Bounds on the spin states of a square-planar d⁴ complex

The cluster has seven orbitals and eight electrons, with model parameters in eV:
- ion A: orbitals xz, yz, xy, z² and x²−y² at ε = −18.4, with x²−y² raised by 1.5; U = 8, J = 0.8
- ligand L: orbitals z² and x²−y² at ε = 0; no interaction
Each atom has Σ εᵢnᵢ + U Σ nᵢ↑nᵢ↓, plus Kanamori's (U − 5J/2)nᵢnⱼ − 2J Sᵢ·Sⱼ + J(c†ᵢ↑c†ᵢ↓cⱼ↓cⱼ↑ + h.c.) for each pair of its orbitals. The hopping −t Σσ (c†ᵢσ cⱼσ + h.c.) has t = 1.2 for A(z²)–L(z²); t = 2.04 for A(x²−y²)–L(x²−y²). Ligand orbitals are named after the d orbitals whose symmetry they share.

E(S) is this finite model's lowest energy with total spin S, measured from −40 eV, the rounded minimum without hopping. Which spin is lowest, and how much of the Hilbert space does a proof need?

Bounds are rounded outwards (lower ones down, upper ones up, after a tiny safety margin that can shift even round values). Unless stated otherwise, differences and percentages come from the printed numbers.

Write n(s) for an atom with n electrons and spin s. The atomic multiplets used below are
- A: 4(2) at −40; 4(1) at −36.8 and −35.678; 4(0) at −35.2 and −34.078; 5(5/2) at −34.5; 5(3/2) at −31.4, −30.5 and −28.9; 5(1/2) at −29, −28.1 and −26.5; 6(2) at −17.8; 6(1) at −14.6
- L: 0 for any filling

Sort the states of spin S into classes by the multiplet on each atom. If a state's parts have lengths xₖ, then ⟨H⟩ ≥ Σ fₖxₖ² − 2Σ τₖₗxₖxₗ, where fₖ is class k's atomic energy and τₖₗ, for l < k, is the norm of the hopping between two classes. So this comparison matrix's lowest eigenvalue bounds E(S) from below. H also conserves the parity of the electron count in each of {A(z²), L(z²)}, {A(x²−y²), L(x²−y²)}, A(xz), A(yz) and A(xy), so each parity sector can have its own matrix, and E(S) is at least the least of their bounds. Numerically a lowest state lies in (even, even, even, even, even) for S = 0, (even, even, even, odd, odd) for S = 1 and (odd, even, odd, odd, odd) for S = 2. There the matrix has 29 classes for S = 0, 23 classes for S = 1 and 10 classes for S = 2, of which the table lists the main ones.

class | A L | f | τ to earlier rows, S = 0 | τ to earlier rows, S = 1 | τ to earlier rows, S = 2 | x² at the bound, S = 2 | true weight
1 | 4(2) 4(0) | 0 | no such state | no such state | – | 0.846 | 0.850
2 | 4(1) 4(0) | 3.2 | no such state | – | no such state | – | –
3 | 4(1) 4(0) | 4.322 | no such state | – | no such state | – | –
4 | 4(0) 4(0) | 4.8 | – | no such state | no such state | – | –
5 | 5(5/2) 3(1/2) | 5.5 | no such state | no such state | 2.23 to 1 | 0.106 | 0.105
6 | 4(0) 4(0) | 5.922 | – | no such state | no such state | – | –
7 | 5(3/2) 3(1/2) | 8.6 | no such state | 0.951 to 2, 1.01 to 3 | 1.16 to 1 | 0.015 | 0.014
8 | 5(3/2) 3(1/2) | 9.5 | no such state | 2.36 to 2 | 1.82 to 1 | 0.029 | 0.027
9 | 5(1/2) 3(1/2) | 11 | 1.16 to 4, 1.23 to 6 | 0.672 to 2, 0.712 to 3 | no such state | – | –
10 | 5(3/2) 3(1/2) | 11.1 | no such state | 2.17 to 3 | no such state | – | –
11 | 5(1/2) 3(1/2) | 11.9 | 2.88 to 4 | 1.67 to 2 | no such state | – | –
12 | 5(1/2) 3(1/2) | 13.5 | 2.66 to 6 | 1.53 to 3 | no such state | – | –
13 | 6(2) 2(0) | 22.2 | no such state | no such state | 2.23 to 5, 0.291 to 7, 1.82 to 8 | 0.002 | 0.002
14 | 6(1) 2(0) | 25.4 | no such state | 0.238 to 7, 2.36 to 8, 0.168 to 9, 1.67 to 11 | no such state | – | –
the rest | … | … | … | … | … | 0.002 | 0.002

With their entries unrounded, the whole matrices' lowest eigenvalues are at least 3.4705, 1.8309 and −1.2897. Next, keep all states below a cut in f. Alone they give an upper bound. Keeping their coupling to the rest, whose own block is replaced by floors from its comparison matrix, gives a lower bound. For S = 2 the cuts keep 1, 5, 7, 35 and 55 of 140 states. The last row is a verified diagonalization, and the others took 2.8 s in all.

method | E(0) | E(1) | E(2)
classes by charge alone | ≥ 3.193 | ≥ 1.427 | ≥ −1.516
classes by multiplet | ≥ 3.064 | ≥ 1.012 | ≥ −1.578
classes by multiplet and parity | ≥ 3.470 | ≥ 1.687 | ≥ −1.290
cut at 1 eV | ≥ 3.470 | ≥ 1.687 | [−1.290, 0.001]
cut at 3 eV | ≥ 3.470 | ≥ 1.687 | [−1.290, 0.001]
cut at 6 eV | [3.470, 4.801] | [1.687, 3.201] | [−1.290, −0.793]
cut at 10 eV | [3.470, 4.801] | [1.766, 2.225] | [−1.290, −1.195]
cut at 16 eV | [3.470, 3.584] | [1.823, 1.965] | [−1.275, −1.201]
all states | [3.4957, 3.4958] | [1.8728, 1.8729] | [−1.2700, −1.2699]

For S = 2 the multiplet bound in the sector shown misses the last row's upper end by 0.0198 eV, or 1.6% of |E(2)|, which measures the gain from hopping. Making the true state's couplings between classes all negative accounts for 14% of the unrounded slack; that part is interference around loops of classes. Finer classes needn't help: for S = 0, 1 and 2, splitting the charge classes by multiplet lowers the bound. The ground state is a quintet, as the same diagonalization puts the spins not shown at or above 5.25 eV, and the triplet is 3142.7 to 3142.9 meV higher. Given its upper bound, the rows down to classes by charge alone already exclude the other spins shown.

With every hopping scaled, the bound by multiplet and parity and a numerical eigenvector give these brackets.

factor | E(0) | E(1) | E(2) | width/|E(2)|
0.25 | [4.71288, 4.71297] | [3.098, 3.110] | [−0.08828, −0.08816] | 0.14%
0.5 | [4.4556, 4.4570] | [2.799, 2.847] | [−0.3457, −0.3440] | 0.49%
1.5 | [1.914, 2.056] | [0.041, 0.420] | [−2.667, −2.592] | 2.9%
2 | [−0.146, 0.263] | [−1.992, −1.382] | [−4.351, −4.177] | 4.2%